Be³⁺ in a spherical cavity with a harmonic potential and a Neumann wall: local-energy bounds

In atomic units, H = −½∇² − 4/r + 0.125r² acts in the 3D continuum region r < 2, with ∂ψ/∂r = 0 at r = 2. Bound E, the second level with ℓ = 3, from both sides. Levels are counted within that sector.

Bounds are rounded outwards (lower ones down, upper ones up). Gaps come from the printed numbers.

Put r = 2x and write the radial function as r³ f(x). On 0 < x < 1,
  Hf = [−x f″ − 8f′ − (16 − 4x³)f]/(8x).
The boundary condition is f′(1) = −3f(1). Any such f with one simple node and a bounded local energy e = Hf/f is the second eigenfunction of H − e, with eigenvalue 0, so E lies between the extremes of e. The node is put at x = 4/5. For e to stay finite, f needs f′(0) = −2f(0) (the cusp) and f″(4/5) = −10f′(4/5).

The simplest choice is f = 640 − 1280x − 52x² + 1335x³ − 650x⁴ = (4 − 5x)(160 − 120x − 163x² + 130x³). Then e = (2677 − 1556x − 720x² − 240x³ − 326x⁴ + 260x⁵)/(640 − 480x − 652x² + 520x³), which is least at x = 1 and greatest near x = 0.87, so 95/28 ≤ E ≤ 7.90.

Degree 5 allows:
  f = (4 − 5x)(160 − 120x − 299x² + 390x³ − 125x⁴) = 640 − 1280x − 596x² + 3055x³ − 2450x⁴ + 625x⁵,
  f′ = −1280 − 1192x + 9165x² − 9800x³ + 3125x⁴,
  f″ = −1192 + 18330x − 29400x² + 12500x³,
  8x·Hf = 31208x − 82114x² + 61480x³ − 3420x⁴ − 12384x⁵ + 12220x⁶ − 9800x⁷ + 2500x⁸,
  e = (3901 − 5388x + 950x² + 760x³ − 598x⁴ + 780x⁵ − 250x⁶)/(640 − 480x − 1196x² + 1560x³ − 500x⁴).
Expand both polynomials in x^j(1 − x)^(6 − j):
j | numerator | denominator | ratio
0 | 3901 | 640 | 6.10
1 | 18018 | 3360 | 5.36
2 | 32525 | 6004 | 5.42
3 | 28700 | 4776 | 6.01
4 | 12017 | 1804 | 6.66
5 | 2130 | 336 | 6.34
6 | 155 | 24 | 6.46
The denominators are positive, so f has no other zero and e is a weighted mean of the ratios. Rows 1 and 4, rounded outwards, prove 5.36 ≤ E ≤ 6.67. Subdivision sharpens that to 5.59 ≤ E ≤ 6.46, with e least near x = 0.30.

The next level in the sector is Δ ≈ 8.11 higher. Polynomials that share a numerical solution's node, near x = 0.7931, are fitted to flatten e about its energy. Checked exactly, they give:
degree | lower | upper | gap/Δ | seconds
6 | 5.76 | 6.16 | 0.049 | 0.01
8 | 5.953 | 5.970 | 0.0021 | 0.02
10 | 5.96148 | 5.96183 | 4.3e-5 | 0.03
12 | 5.9616572 | 5.9616625 | 6.5e-7 | 0.04

At E ≈ 5.962 the eigenfunction's series begins 1 − 2x − 0.872x² + 3.64x³ − 0.289x⁴ − 2.95x⁵, and f/640 begins 1 − 2x − 0.931x² + 4.77x³ − 3.83x⁴ + 0.977x⁵. The printed f of degree 5 has ⟨r⟩ ≈ 1.249, against 1.248 for the eigenfunction (both uncertified). Its bounds are 0.11 Δ apart, while its mean energy is only 5.5e-5 Δ above E (from unrounded values). With the node held at 4/5, the fit of degree 12 gives only 5.78 ≤ E ≤ 6.59, a gap of 0.10 Δ.

Local-energy bounds on the same level with ∂ψ/∂r = −σψ at r = 2:
σ | lower | upper
0 | 5.9616 | 5.9617
0.5 | 6.2672 | 6.2673
5 | 8.1651 | 8.1652
∞ (ψ = 0) | 9.9785 | 9.9786